Ground-state bootstrap of two planar rotors with dipole-like coupling

The angles φⱼ have period 2π, and nⱼ = −i ∂/∂φⱼ has no cut-off. H = n₁² + n₂² + V, with
  V = 4 cos 2φ₁ − 0.75 cos(φ₁ + φ₂) − 0.25 cos(φ₁ − φ₂) + 4 cos 2φ₂.
Bound the ground energy E₀ on both sides.

Bounds are rounded outwards (lower ones down, upper ones up). Gaps and growth factors come from the printed numbers.

The ground state is invariant under (φ₁, φ₂) → (−φ₁, −φ₂), (φ₁, φ₂) → (φ₁ + π, φ₂ + π) and (φ₁, φ₂) → (φ₂, φ₁). For an angle θ, write i[H, θ] = 2κm with [θ, m] = i, and V′ = i[m, V]. The stationarity of m sin tθ is the recursion 2κt⟨m cos tθ m⟩ = ⟨V′ sin tθ⟩ − ½κt³⟨cos tθ⟩. For instance, at t = 1:
  θ = 2φ₁: κ = 4, m = 0.5n₁, V′ = −4 sin 2φ₁ + 0.375 sin(φ₁ + φ₂) + 0.125 sin(φ₁ − φ₂)
    ⟨m cos θ m⟩ = (−32 − 32⟨cos 2φ₁⟩ + ⟨cos(φ₁ + φ₂)⟩ + 3⟨cos(φ₁ − φ₂)⟩ + 32⟨cos 4φ₁⟩ − 3⟨cos(3φ₁ + φ₂)⟩ − ⟨cos(3φ₁ − φ₂)⟩)/128
  θ = φ₁ + φ₂: κ = 2, m = 0.5n₁ + 0.5n₂, V′ = −4 sin 2φ₁ + 0.75 sin(φ₁ + φ₂) − 4 sin 2φ₂
    ⟨m cos θ m⟩ = (3 − 8⟨cos(φ₁ + φ₂)⟩ − 32⟨cos(φ₁ − φ₂)⟩ + 16⟨cos(3φ₁ + φ₂)⟩ − 3⟨cos(2φ₁ + 2φ₂)⟩ + 16⟨cos(φ₁ + 3φ₂)⟩)/32
  θ = φ₁ − φ₂: κ = 2, m = 0.5n₁ − 0.5n₂, V′ = −4 sin 2φ₁ + 0.25 sin(φ₁ − φ₂) + 4 sin 2φ₂
    ⟨m cos θ m⟩ = (1 − 32⟨cos(φ₁ + φ₂)⟩ − 8⟨cos(φ₁ − φ₂)⟩ + 16⟨cos(3φ₁ − φ₂)⟩ − ⟨cos(2φ₁ − 2φ₂)⟩ + 16⟨cos(φ₁ − 3φ₂)⟩)/32

For a real periodic F, H is the local energy ε = (H exp F)/exp F plus a positive form in the operators ∂ⱼ − ∂ⱼF. Take
  F = −0.5 cos 2φ₁ + 0.2 cos(φ₁ + φ₂) − 0.1 cos(φ₁ − φ₂) − 0.5 cos 2φ₂
  ∂₁F = sin 2φ₁ − 0.2 sin(φ₁ + φ₂) + 0.1 sin(φ₁ − φ₂)
  ∂₂F = −0.2 sin(φ₁ + φ₂) − 0.1 sin(φ₁ − φ₂) + sin 2φ₂
  ε = −1.05 + 2 cos 2φ₁ − 0.55 cos(φ₁ + φ₂) − 0.05 cos(φ₁ − φ₂) + 2 cos 2φ₂ + 0.5 cos 4φ₁ − 0.2 cos(3φ₁ + φ₂) + 0.1 cos(3φ₁ − φ₂) + 0.04 cos(2φ₁ + 2φ₂) + 0.01 cos(2φ₁ − 2φ₂) − 0.2 cos(φ₁ + 3φ₂) + 0.1 cos(φ₁ − 3φ₂) + 0.5 cos 4φ₂
A sum of squares proves ε ≥ −4.11, so E₀ ≥ −4.11. With more harmonics,
  F = −0.73 cos 2φ₁ + 0.09 cos(φ₁ + φ₂) + 0.01 cos(φ₁ − φ₂) − 0.73 cos 2φ₂ − 0.04 cos 4φ₁ − 0.04 cos 4φ₂
  ε = −2.1654 + 0.8464 cos 2φ₁ − 0.5408 cos(φ₁ + φ₂) + 0.0328 cos(φ₁ − φ₂) + 0.8464 cos 2φ₂ + 0.4258 cos 4φ₁ − 0.1298 cos(3φ₁ + φ₂) − 0.0002 cos(3φ₁ − φ₂) + 0.0081 cos(2φ₁ + 2φ₂) + 0.0001 cos(2φ₁ − 2φ₂) − 0.1298 cos(φ₁ + 3φ₂) − 0.0002 cos(φ₁ − 3φ₂) + 0.4258 cos 4φ₂ + 0.2336 cos 6φ₁ − 0.0144 cos(5φ₁ + φ₂) − 0.0016 cos(5φ₁ − φ₂) − 0.0144 cos(φ₁ + 5φ₂) − 0.0016 cos(φ₁ − 5φ₂) + 0.2336 cos 6φ₂ + 0.0128 cos 8φ₁ + 0.0128 cos 8φ₂
Now ε ≥ −3.79, so E₀ ≥ −3.79.

At level L, an operator O combines products of up to L of V's exponentials, and of up to L − 1 with one nⱼ. Every state has ⟨O†O⟩ ≥ 0, and the ground state is stationary and has ⟨O†[H, O]⟩ ≥ 0 too. The least and greatest ⟨H⟩ that they allow bound E₀, by exactly checked semidefinite duals. The gap is from the lower bound to the best trial energy, relative to the energy gained from V, −E₀ ≈ 3.33.

L | operators | lower, from ⟨O†O⟩ alone | lower | upper | gap | seconds
1 | 11 | −4.04 | −3.84 | none | 0.15 | 0.1
2 | 43 | −3.372 | −3.3336 | −1.86 | 0.0021 | 0.4
3 | 99 | −3.3311 | −3.326657 | −2.39 | 1.1×10⁻⁵ | 3

Trial states give E₀ ≤ −3.313 (a product state) and E₀ ≤ −3.326619 (all |nⱼ| ≤ 15). With constraints left out at level 2:

restriction | lower | distance from the best trial energy grows by
no exponential multiplies an nⱼ | −3.46 | ×19
⟨O†[H, O]⟩ ≥ 0 only at level 1, stationarity kept | −3.361 | ×4.9
no new operator uses 2φ₁ or 2φ₂ | −3.51 | ×26
no new operator uses φ₁ + φ₂ | −3.349 | ×3.2
no new operator uses φ₁ − φ₂ | −3.349 | ×3.2

The constraints bound other means too. The last two columns are uncertified.

mean of | certified at level 2, with ⟨H⟩ ≤ the trial energy | an optimum of ⟨O†O⟩ ≥ 0 at level 1 | product state
cos(φ₁ − φ₂) | [−0.788, −0.704] | −0.65 | −0.78
cos(φ₁ + φ₂) | [0.719, 0.801] | 0.66 | 0.78
cos 2φ₁ | [−0.651, −0.634] | −0.66 | −0.64
n₁² | [1.062, 1.136] | 0.81 | 1.12
n₁n₂ | [0.032, 0.053] | 0.025 | 0 within 10⁻⁴

The mean of −0.25 cos(φ₁ − φ₂) is provably positive, so that term is frustrated. Second-order perturbation theory gives −4.156, which is provably too low. The harmonic approximation min V + ½Σω, with min V ≈ −8.5 and ω ≈ 5.57, 5.92, gives −2.755, which is provably too high.